Is there a gap in a weighted Fredkin chain?

Each site of an infinite chain has the states |u⟩, |d⟩, and H = Σhᵢ, where hᵢ acts on 3 consecutive sites as P₁ + P₂ + P₃, with orthogonal projectors on
P₁: |udu⟩ − 4|uud⟩
P₂: 2|dud⟩ − 3|udd⟩
P₃: |uuu⟩
Bound Δ, the infimum of the positive spectrum over all finite defects and domain walls between zero-energy states.

All bounds are rounded outwards (lower ones down, upper ones up). The percentage width comes from the printed bounds, as does the percentage after “at least”, which is rounded down.

The moves conserve the count N(d). Up to period 3, the repeating pattern on which no term acts is d.

Upper bounds. H maps a finite defect in such patterns only to other shapes and positions of it, and any positive level among these is at least Δ (z is the Bloch phase per step, tried at ±1). A search of hundreds of defects for low levels gave this example:
- …ddd u ddd… only hops, in steps of 1. On it 13H = 13 − 6z − 6z⁻¹. At z = 1 this is 1/13.

On 4 sites, h₁+h₂ splits the strings on which it acts into connected classes:
uuuu: 2
uuud uudu uduu: [[33,−4,0], [−4,17,−4], [0,−4,1]]/17, characteristic polynomial (x − 1)(289x² − 578x + 1), eigenvalues (17 − 12√2)/17, 1, (17 + 12√2)/17
uudd udud: [[361,−154], [−154,81]]/221, characteristic polynomial 221x² − 442x + 25, eigenvalues 0.0583, 1.94
uddu duud dudu: [[153,0,−102], [0,208,−52], [−102,−52,81]]/221, characteristic polynomial x(221x² − 442x + 217), eigenvalues 0, 0.865, 1.13
uddd dudd ddud: [[9,−6,0], [−6,13,−6], [0,−6,4]]/13, eigenvalues 0, 7/13, 19/13
duuu: 1

On 5 sites, h₁+h₂+h₃ has these lowest classes:
uuuud uuudu uuduu uduuu: [[50,−4,0,0], [−4,34,−4,0], [0,−4,17,−4], [0,0,−4,18]]/17, characteristic polynomial (x − 2)(289x³ − 1445x² + 2008x − 820), eigenvalues 0.765, 1.24, 2, 3.00
uuudd uudud uuddu uduud ududu: [[582,−154,0,0,0], [−154,289,0,−52,0], [0,0,361,0,−154], [0,−52,0,221,−52], [0,0,−154,−52,94]]/221, eigenvalues 0.0556, 0.813, 1.23, 1.96, …
uuddd ududd uddud duudd dudud: [[361,−154,0,0,0], [−154,234,−102,0,0], [0,−102,221,0,−102], [0,0,0,361,−154], [0,0,−102,−154,149]]/221, eigenvalues 0.0439, 0.486, 1.26, 2.03, …
udduu duuud duudu duduu: [[153,0,0,−102], [0,429,−52,0], [0,−52,221,−52], [−102,0,−52,81]]/221, characteristic polynomial 3757x⁴ − 15028x³ + 18730x² − 7404x + 9, eigenvalues 0.00122, 0.869, 1.13, 2.00
udddu duddu dduud ddudu: [[153,−102,0,0], [−102,221,0,−102], [0,0,208,−52], [0,−102,−52,81]]/221, characteristic polynomial x(x − 1)(2873x² − 5746x + 2209), eigenvalues 0, 0.519, 1, 1.48
udddd duddd ddudd dddud: [[9,−6,0,0], [−6,13,−6,0], [0,−6,13,−6], [0,0,−6,4]]/13, characteristic polynomial x(x − 1)(169x² − 338x + 97), eigenvalues 0, (13 − 6√2)/13, 1, (13 + 6√2)/13

Lower bounds. Let εₘ be the least nonzero level of m consecutive terms with open ends. Terms more than 2 apart commute, so their products are ≥ 0, and ‖h‖ ≤ 1. Squaring the block and adding its translates, as Knabe did, then gives Δ ≥ (mεₘ − 2²)/(m − 2), which no length below makes positive. More flexibly, a semidefinite program makes Σᵢⱼhᵢhⱼ/(m − |i − j|) − γΣhᵢ/m + Y⊗1 − 1⊗Y ≥ 0 on the block, where Y acts on the excited states of m − 1 terms, within each class of strings that they connect. Over all translates Y cancels and only distant products are missing, so H² ≥ γH and Δ ≥ γ.
m | largest matrix | εₘ ≥ | in the class of | unknowns in Y | γ | seconds
3 | 5 | 0.00121 | udduu | 17 | fails (≈ −0.19) | 0.02
4 | 9 | 0.00107 | uddduu | 65 | 0.07598 | 0.06
5 | 14 | 0.00102 | udddduu | 219 | 0.0769230 | 0.1
6 | 28 | 0.00100 | uddddduu | – | not run | 0.03
7 | 48 | 0.000992 | udddddduu | – | not run | 0.04
8 | 90 | 0.000988 | uddddddduu | – | not run | 0.08
9 | 165 | 0.000986 | udddddddduu | – | not run | 0.1

What mattered at m = 5. Each version of that inequality is limited by a worst block state (uncertified), whose products at distance 0, 1, … add up to about the best γ, in units of its energy. With Y = 0 it has 2, 9, 22, 33, 34% of its energy on successive terms, whereas Y forces equal shares.
version | % of its energy in the leading parts of h | products by distance | γ
Y = 0 | P₂: 64, P₁: 36 | 1.000, −0.944, −0.316, 0.0002, ≈0 | none
no products beyond distance 2 | P₂: 64, P₁: 35, the rest: 1 | 1.0000, −0.5123, −0.4587 | 0.0289
full | P₂: 100 | 1.0000, −0.9231, ≈0, ≈0, ≈0 | 0.0769230

So 0.0769230 ≤ Δ ≤ 1/13, a width of under 0.001% of the upper bound. The level ε₉ ≤ 0.000987, with ≈0, ≈0, ≈0, ≈0, ≈0, ≈0, <1, 50, 50% of its energy on successive terms, lies at least 98% below Δ: the ends put it inside the bulk gap.